Delsarte–Yudin and Cohn–Woo three-point bounds for 23 particles on the sphere S³ with the Riesz repulsion 1/r^(3/2)

N = 23 classical particles lie on the unit sphere in ℝ⁴, and r is the chord between two. The energy E sums 1/r^(3/2) over all 253 pairs, and E₀ is its minimum.

Bounds are rounded outwards (lower ones down, upper ones up). The percentages that pairs and triples leave or close come from the printed bounds, and shares of the slack are rounded so that they add up.

With t = x·y = 1 − r²/2, a pair has f(t) = 1/(2 − 2t)^(3/4). The zonal polynomials of S³ are P₁ = t, P₂ = (4t² − 1)/3, P₃ = 2t³ − t, P₄ = (16t⁴ − 12t² + 1)/5, P₅ = (16t⁵ − 16t³ + 3t)/3, P₆ = (64t⁶ − 80t⁴ + 24t² − 1)/7, … By the addition theorem, each structure factor S_k = 1 + (2/23) Σ_pairs P_k(t) is a sum of squares. For h = Σ c_k P_k,
E = 264.5 c₀ − 11.5 h(1) + Σ_pairs (f − h) + 11.5 Σ_(k≥1) c_k S_k,
so E₀ ≥ 264.5 c₀ − 11.5 h(1) if h ≤ f and c₁, c₂, … ≥ 0.

Where should h touch f? The uniform moments are ⟨t^j⟩ = 0, 1/4, 0, 1/8, 0, 5/64, … If S₁ to S_m vanished, a particle's 22 partners would have Σ t^j = 23⟨t^j⟩ − 1 = −1, 19/4, −1, 15/8, −1, 51/64, … up to j = m. Rule m, the Gauss or Radau quadrature for these sums, puts w partners at each root t of a polynomial. As f's derivatives are nonnegative, its Hermite interpolant there is an h ≤ f. Each has c_k ≥ 0, and proves E₀ ≥ 11.5 Σ w f. The last column is the rule's own 1 + Σ w P_(m+1)(t), which no real configuration can make negative. All entries are calculated from the unrounded t and w.
m | polynomial | t (w) | f(t) | lower bound | S_(m+1)
1 | 22t + 1 | −1/22 (22) | 0.5751 | 145.5 | −6.3
2 | (t + 1)(28t − 5) | −1 (4.18), 5/28 (17.82) | 0.3536, 0.6891 | 158.2 | −6.2
3 | 24t² + 4t − 5 | −0.547 (10.1), 0.381 (11.9) | 0.4286, 0.8517 | 166.32 | −2.3
4 | (t + 1)(30t² − 2t − 5) | −1 (1.28), −0.376 (10.87), 0.443 (9.86) | 0.3536, 0.4679, 0.9221 | 168.196 | −1.0
5 | 18t³ + 12t² − 5t − 2 | −0.840 (2.8), −0.287 (10.01), 0.461 (9.18) | 0.3764, 0.4920, 0.9446 | 168.554 | 2.6
At m = 6, the rule has a root outside (−1, 1). Rule 5 has S₇ = 3.4, S₈ = −0.98, S₉ = 0, S₁₀ = 1.5, S₁₁ = 0.90. Imposing S_k ≥ 0 up to k = 20 gives 168.596.

For an explicit h of degree 5, round the nodes to −0.85, −0.85, −0.3, −0.3, 0.45, 0.45 (doubled where h is tangent). Calculated unrounded and shown to 5 decimals, f's divided differences are
order 0: 0.37484, 0.37484, 0.48839, 0.48839, 0.93101, 0.93101
order 1: 0.15196, 0.20646, 0.28177, 0.59016, 1.26956
order 2: 0.09908, 0.13693, 0.41119, 0.90587
order 3: 0.06881, 0.21097, 0.65958
order 4: 0.10936, 0.34508
order 5: 0.18132
h = 0.37484 + 0.15196(t + 0.85) + 0.09908(t + 0.85)² + 0.06881(t + 0.85)²(t + 0.3) + 0.10936(t + 0.85)²(t + 0.3)² + 0.18132(t + 0.85)²(t + 0.3)²(t − 0.45)
= 0.59232 + 0.43328t + 0.39392t² + 0.46494t³ + 0.44481t⁴ + 0.18132t⁵
= 0.7464 + 0.72241 P₁ + 0.54564 P₂ + 0.32313 P₃ + 0.139 P₄ + 0.034 P₅.
Here f − h = (t + 0.85)²(t + 0.3)²(t − 0.45)² f⁽⁶⁾(ξ)/720 ≥ 0, h(1) = 2.51058 and E₀ ≥ 168.55.

Could real particles follow rule 5? Call its shells A, B, C. The polynomials ℓ_a = Σ ℓ_ak P_k that are 1 on shell a and 0 on the others are 0.1638 − 0.2411 P₁ + 1.0437 P₂, 0.331 − 0.9181 P₁ − 1.815 P₂, 0.5052 + 1.1592 P₁ + 0.7713 P₂. Sums of their products would be uniform averages, so a pair in shell c, at t, would carry 23 Σ ℓ_ak ℓ_bk P_k(t)/n_k − ℓ_a(1)δ_bc − ℓ_b(1)δ_ac triangles with the other sides a and b, where n_k = 1, 4, 9 counts harmonics. The table uses the unrounded t and ℓ, and takes each triangle on one of its sides.
ab on c | Gram determinant | count
AA on A | −2.301 | 0.094
AB on A | −0.899 | −0.359
AC on A | 0.027 | 2.066
BB on A | −0.009 | 3.561
BC on A | 0.222 | 6.813
CC on A | −0.486 | 0.305
BB on B | 0.705 | 4.052
BC on B | 0.699 | 3.967
CC on B | 0.372 | 3.312
CC on C | 0.559 | 4.48
The count is negative for AB on A. The count is positive, although a negative determinant forbids the triangle, for AA on A, BB on A and CC on A.

For three distinct particles x, y, z let u = x·y, v = x·z, p = y·z − uv and q = (1 − u²)(1 − v²). The zonal polynomials of the azimuths about x become Q₀ = 1, Q₁ = p, Q₂ = (3p² − q)/2, Q₃ = (5p³ − 3pq)/2, Q₄ = (35p⁴ − 30p²q + 3q²)/8, Q₅ = (63p⁵ − 70p³q + 15pq²)/8, … Averaged over triples, M_k[i, j] = 21⟨u^i v^j Q_k⟩ + ⟨u^(i+j) (1 − u²)^k⟩ is positive semidefinite, by the same addition theorem, and the Gram determinant requires q ≥ p². A semidefinite program adds this up to total degree D, and interval arithmetic verifies its bound.
D | moments | nearest shells t (w) with w > 0.06, uncertified | lower bound | seconds
10 | 66 | …, −0.91 (1.3), −0.5 (5.3), −0.17 (6.3), 0.46 (8.5), 0.55 (0.4) | 168.649 | 0.2
12 | 101 | …, −0.54 (4.1), −0.24 (6.3), −0.01 (1.3), 0.43 (5.1), 0.51 (3.8) | 168.725 | 0.6
14 | 146 | …, −0.4 (5.2), −0.13 (4.3), 0.3 (1.2), 0.48 (7.7), 0.59 (0.2) | 168.751 | 4.6
16 | 203 | …, −0.48 (5.7), −0.21 (3.8), −0.01 (2.1), 0.42 (4.2), 0.51 (4.5) | 168.782 | 28

The best of 1000 numerical descents has, numerically, 6 kinds of site (6 + 6 + 3 + 3 + 3 + 2), with t from −0.999 to 0.576. Its verified energy gives 168.782 ≤ E₀ ≤ 168.966. Random positions average 218.33, so the correlation energy (the amount that the upper bound saves) is 49.36. Pairs alone leave 0.75% of the correlation energy. Triples close 14.3% of that at D = 10, 34.9% at D = 12, 41.9% at D = 14 and 50.3% at D = 16, leaving 0.37%.

At D = 12 the gain over pairs (uncertified) falls to 94% without M₀, 4% without M₁, 45% without M₂, 66% without M₃ and 90% without M₄. It stays above 95% without any one of q ≥ p² and M₅. These tests don't cover the other constraints. At D = 16, S₁ to S₉ are 0, 0.00066, 0, 0.0031, 0.099, 3.1, 1.5, 0.83, 0.15 in the relaxed optimum (where 0 means under 10⁻⁴) and 1.2×10⁻⁶, 0.0013, 0.013, 0.012, 0.22, 2.8, 1.7, 0.47, 0.39 in the trial. On the trial, the certificate's slack comes from penalized triangles (25%), M₄ (21%), M₃ (18%), M₂ (12%), M₀ (9%), M₁ (8%) and smaller terms (7%). No pair's slack can exceed the gap, so interval bounds on it show that a ground state has every r ≥ 0.42.